Two-electron density-matrix bounds for HAlP, (7e, 8o)

The model geometry is linear, with these bond lengths in Å: Al–P 2.15; Al–H 1.58. H is the Coulomb Hamiltonian of 7 electrons in the 8 natural orbitals of a ²B₂ CASSCF/cc-pVDZ solution, with 11 inner orbitals (7 a₁, 2 b₁, 2 b₂) kept full. This finite model is defined by its integrals in double precision, and its lower bounds say nothing about the continuum.

Orbitals (C2v labels; main atomic weights):
1 (a₁): σ(Al–H); H 1s 49%, Al 3s 25%
2 (b₁): π(Al–P); P 3p 73%, Al 3p 26%
3 (a₁): σ(Al–P); P 3p 55%, P 3s 20%
4 (b₂): π(Al–P); P 3p 81%, Al 3p 18%
5 (b₁): π*(Al–P); Al 3p 57%, P 3p 25%, non-valence 18%
6 (a₁): σ*(Al–P, Al–H); Al 3s 43%, H 1s 23%
7 (b₂): π*(Al–P); Al 3p 51%, P 3p 16%, non-valence 33%
8 (a₁): σ*(Al–P, Al–H); Al 3p 35%, H 1s 19%, non-valence 33%

The determinant Φ with occupations |22210000⟩ and unpaired spins up lies at −583.1781 hartree. E is H's lowest doublet eigenvalue, in millihartree (mEh) from there, and −E will be called the correlation energy. How closely does each positivity condition bound E, and what does it forbid?

Energy bounds are rounded outwards (lower ones down, upper ones up). The gaps and percentages that follow come from the printed numbers, and are rounded down where marked ≥.

⟨H⟩ is linear in the one- and two-electron density matrices (the moments), so its minimum under conditions that every state obeys is a lower bound, here certified in interval arithmetic. The minimizing moments are called the optimum. With annihilators a, occupations n = a†a and their total N, ⟨B†B⟩ ≥ 0 for any linear combination B of monomials aa (D), a†a† (Q) or a†a (G). For aaa (T1) or a†aa (T2), the three-electron terms cancel in ⟨B†B + BB†⟩ ≥ 0. With S_z = S = 1/2, the sum rules are ⟨X(N↑ − 4)⟩ = ⟨X(N↓ − 3)⟩ = ⟨XS₊⟩ = 0 for X = 1 or a†a. They fix 6 ↑↑, 12 ↑↓ and 3 ↓↓ electron pairs, and 6, 20 and 10 hole pairs. The 876 distinct moments fill blocks of these sizes.
operators | A₁ | A₂ | B₁ | B₂
D, Q, ΔS_z = 0 | 24 | 8 | 16 | 16
D, Q, ΔS_z = ±1 | 8 | 4 | 8 | 8
G, ΔS_z = 0 | 48 | 16 | 32 | 32
G, ΔS_z = ±1 | 24 | 8 | 16 | 16
T1, ΔS_z = ±1/2 | 64 | 48 | 56 | 56
T1, ΔS_z = ±3/2 | 12 | 16 | 14 | 14
T2, ΔS_z = ±1/2 | 224 | 144 | 184 | 184
T2, ΔS_z = ±3/2 | 64 | 48 | 56 | 56

H couples Φ by V = 76 mEh to a function with occupations |20212000⟩ that lies Δ = 517 above it, so those two alone reach about Δ/2 − √(V² + Δ²/4) = −11. Full CI (588 ²B₂ functions) gives a state Ψ with the leading weights |22210000⟩ 0.933, |20212000⟩ 0.011, |21111100⟩ 0.0095, |21201010⟩ 0.0060, |22010200⟩ 0.0048, |02210200⟩ 0.0043 and occupations 1.975, 1.955, 1.946, 0.989, 0.053, 0.045, 0.024, 0.015. Another doublet lies only about 4.6 mEh higher, so an optimum may resemble a mixture of states more than Ψ. Ψ proves E ≤ −65.228 and is numerically exact, so a lower bound's gap to that is its own slack. Among cheaper upper bounds, CISD (78 functions) gives −61.8, CISDT (248 functions) gives −62.4 and CISDTQ (460 functions) gives −65.168, with excitations counted by orbital occupations.

In the ladder, Pauli caps each spin orbital at one electron. An eigenvalue is the least value of a condition's mean square over B with coefficients of norm 1, and the last column has those below −10⁻⁵ of the next two conditions, at each optimum.
conditions | E ≥ | gap | gap over −E | seconds | eigenvalues
D | −2679 | 2613.772 | 4007% | 0.3 | Q −2.5, G −8.9
D+Pauli | −1666 | 1600.772 | 2454% | 0.4 | Q −1.0, G −4.5
DQ | −416 | 350.772 | 538% | 0.3 | G −1.4, T1 −0.37
DG | −77.81 | 12.582 | 19% | 0.4 | Q −0.028, T1 −0.029
DQG | −74.79 | 9.562 | 15% | 0.5 | T1 −0.014, T2 −0.021
DQG+T1 | −69.11 | 3.882 | 6.0% | 0.9 | T2 −0.0048
DQG+T2 | −65.515 | 0.287 | 0.44% | 6.3 | –
DQG+T1+T2 | −65.515 | 0.287 | 0.44% | 7.1 | –

D alone lets orbital 1 [σ(Al–H)] hold 3.29 electrons, and Pauli closes 39% of the D gap.

The D+Pauli optimum violates Q, for example on orbital 1 [σ(Al–H)]. For B = a†₁↑a†₁↓, B†B = (1−n₁↑)(1−n₁↓) = 1 − n₁↑ − n₁↓ + n₁↑n₁↓ has the mean 0.010 in Ψ, but −0.867 in that optimum. In all, Q closes 78% of the D+Pauli gap. Imposing this inequality alone gives E ≥ −1462, or 16% of the gain from Q.

The DQ optimum violates G, for example on orbitals 5, 7 [π*(Al–P)]. For B = a†₅↑a₇↑, B†B = (1−n₅↑)n₇↑ = n₇↑ − n₅↑n₇↑ has the mean 0.016 in Ψ, but −0.098 in that optimum. In all, G closes 97% of the DQ gap. Imposing this inequality alone gains next to nothing. All of G on these 2 orbitals gives E ≥ −414, or 0.6% of the gain from G.

The DG optimum violates Q, for example on orbitals 2 [π(Al–P)], 3 [σ(Al–P)] and 5 [π*(Al–P)]. Take B₁ = a†₅↑a†₅↓, B₂ = a†₃↑a†₃↓ and B₃ = a†₂↑a†₂↓.
rounded mean of | Ψ | DG
B₁†B₁ = (1−n₅↑)(1−n₅↓) = 1 − n₅↑ − n₅↓ + n₅↑n₅↓ | 0.9640 | 0.9618
B₂†B₂ = (1−n₃↑)(1−n₃↓) = 1 − n₃↑ − n₃↓ + n₃↑n₃↓ | 0.0162 | 0.0156
B₃†B₃ = (1−n₂↑)(1−n₂↓) = 1 − n₂↑ − n₂↓ + n₂↑n₂↓ | 0.0130 | 0.0140
B₁†B₂ = a₅↓a₅↑a†₃↑a†₃↓ = a†₃↑a†₃↓a₅↓a₅↑ | −0.0589 | −0.0762
B₁†B₃ = a₅↓a₅↑a†₂↑a†₂↓ = a†₂↑a†₂↓a₅↓a₅↑ | −0.1074 | −0.1085
B₂†B₃ = a₃↓a₃↑a†₂↑a†₂↓ = a†₂↑a†₂↓a₃↓a₃↑ | 0.0091 | −0.0021
For B = B₁ + 3B₂ + 5B₃, the last column gives ⟨B†B⟩ = 0.9618 + 9×0.0156 + 25×0.0140 − 6×0.0762 − 10×0.1085 − 30×0.0021 = −0.1530, against 0.2804 in Ψ. In all, Q closes 24% of the DG gap. Imposing this 3×3 block alone gives E ≥ −77.77, or 1.3% of the gain from Q. All of Q on these 3 orbitals gives E ≥ −77.73, or 2.6% of that gain.

The DQG optimum violates T1, for example on orbitals 2 [π(Al–P)] and 5 [π*(Al–P)]. For B = a₅↑a₂↓a₂↑ (braces are anticommutators), {B†, B} = n₂↑n₂↓n₅↑ + (1−n₂↑)(1−n₂↓)(1−n₅↑) = 1 − n₂↑ − n₂↓ − n₅↑ + n₂↑n₂↓ + n₂↑n₅↑ + n₂↓n₅↑ has the mean 0.005 in Ψ, but −0.007 in that optimum. In all, T1 closes 59% of the DQG gap. Imposing this inequality alone gives E ≥ −74.72, or 1.2% of the gain from T1. All of T1 on these 2 orbitals gives E ≥ −74.72, or 1.2% of that gain.

The DQG optimum violates T2, for example on orbitals 2, 4 [π(Al–P)] and 5 [π*(Al–P)]. For B = a†₄↓a₅↑a₂↑, {B†, B} = n₂↑(1−n₄↓)n₅↑ + (1−n₂↑)n₄↓(1−n₅↑) = n₄↓ − n₂↑n₄↓ + n₂↑n₅↑ − n₄↓n₅↑ has the mean 0.005 in Ψ, but −0.006 in that optimum. In all, T2 closes 97% of the DQG gap. Imposing this inequality alone gives E ≥ −74.76, or 0.3% of the gain from T2. All of T2 on these 3 orbitals gives E ≥ −74.60, or 2.0% of that gain.

The DQG+T1 optimum violates T2, for example on orbitals 2, 4 [π(Al–P)] and 5, 7 [π*(Al–P)]. Take B₁ = a†₇↓a₄↑a₂↓ and B₂ = a†₇↓a₇↑a₅↓.
rounded mean of | Ψ | DQG+T1
{B₁†, B₁} = n₂↓n₄↑(1−n₇↓) + (1−n₂↓)(1−n₄↑)n₇↓ = n₇↓ + n₂↓n₄↑ − n₂↓n₇↓ − n₄↑n₇↓ | 0.9638 | 0.8232
{B₂†, B₂} = n₅↓n₇↑(1−n₇↓) + (1−n₅↓)(1−n₇↑)n₇↓ | 0.0049 | 0.0038
{B₁†, B₂} = [(1−n₇↓) + n₇↓]a†₂↓a†₄↑a₇↑a₅↓ = a†₂↓a†₄↑a₇↑a₅↓ | −0.0625 | −0.0639
In the last column the cross term's size exceeds the Cauchy–Schwarz limit √(0.8232×0.0038) = 0.0559. For B = B₁ + 10B₂, ⟨B†B + BB†⟩ = 0.8232 + 100×0.0038 − 20×0.0639 = −0.0748, against 0.2038 in Ψ. In all, T2 closes 93% of the DQG+T1 gap. Imposing this 2×2 block alone gains next to nothing. All of T2 on these 4 orbitals gives E ≥ −68.84, or 7.5% of the gain from T2.

The optima's moments, here and above, are uncertified. In this selection, n with no arrow counts both spins, and S is an orbital's spin.
rounded mean of | Ψ | DQG+T1+T2 | DQG+T1 | DQG | DQ
n₁ | 1.975 | 1.975 | 1.971 | 1.967 | 1.485
n₂ | 1.955 | 1.949 | 1.808 | 1.735 | 1.428
n₃ | 1.946 | 1.945 | 1.938 | 1.935 | 1.354
n₄ | 0.989 | 0.993 | 1.131 | 1.196 | 1.285
n₅ | 0.053 | 0.053 | 0.054 | 0.058 | 0.411
n₆ | 0.045 | 0.045 | 0.053 | 0.056 | 0.548
n₇ | 0.024 | 0.024 | 0.030 | 0.036 | 0.325
n₈ | 0.015 | 0.015 | 0.015 | 0.017 | 0.165
a†₅↑a†₅↓a₂↓a₂↑ | −0.107 | −0.107 | −0.100 | −0.098 | −0.270
a†₆↑a†₆↓a₃↓a₃↑ | −0.070 | −0.071 | −0.072 | −0.077 | −0.260
a†₆↑a†₆↓a₁↓a₁↑ | −0.066 | −0.067 | −0.068 | −0.070 | −0.042
S₂·S₅ | −0.013 | −0.012 | −0.010 | −0.010 | 0.007
S₃·S₆ | −0.010 | −0.010 | −0.009 | −0.009 | −0.049

So −65.515 ≤ E ≤ −65.228. CISD provably holds at least 61.8/74.79 ≥ 82.6% of the correlation energy by DQG, and 61.8/65.515 ≥ 94.3% by DQG+T1+T2.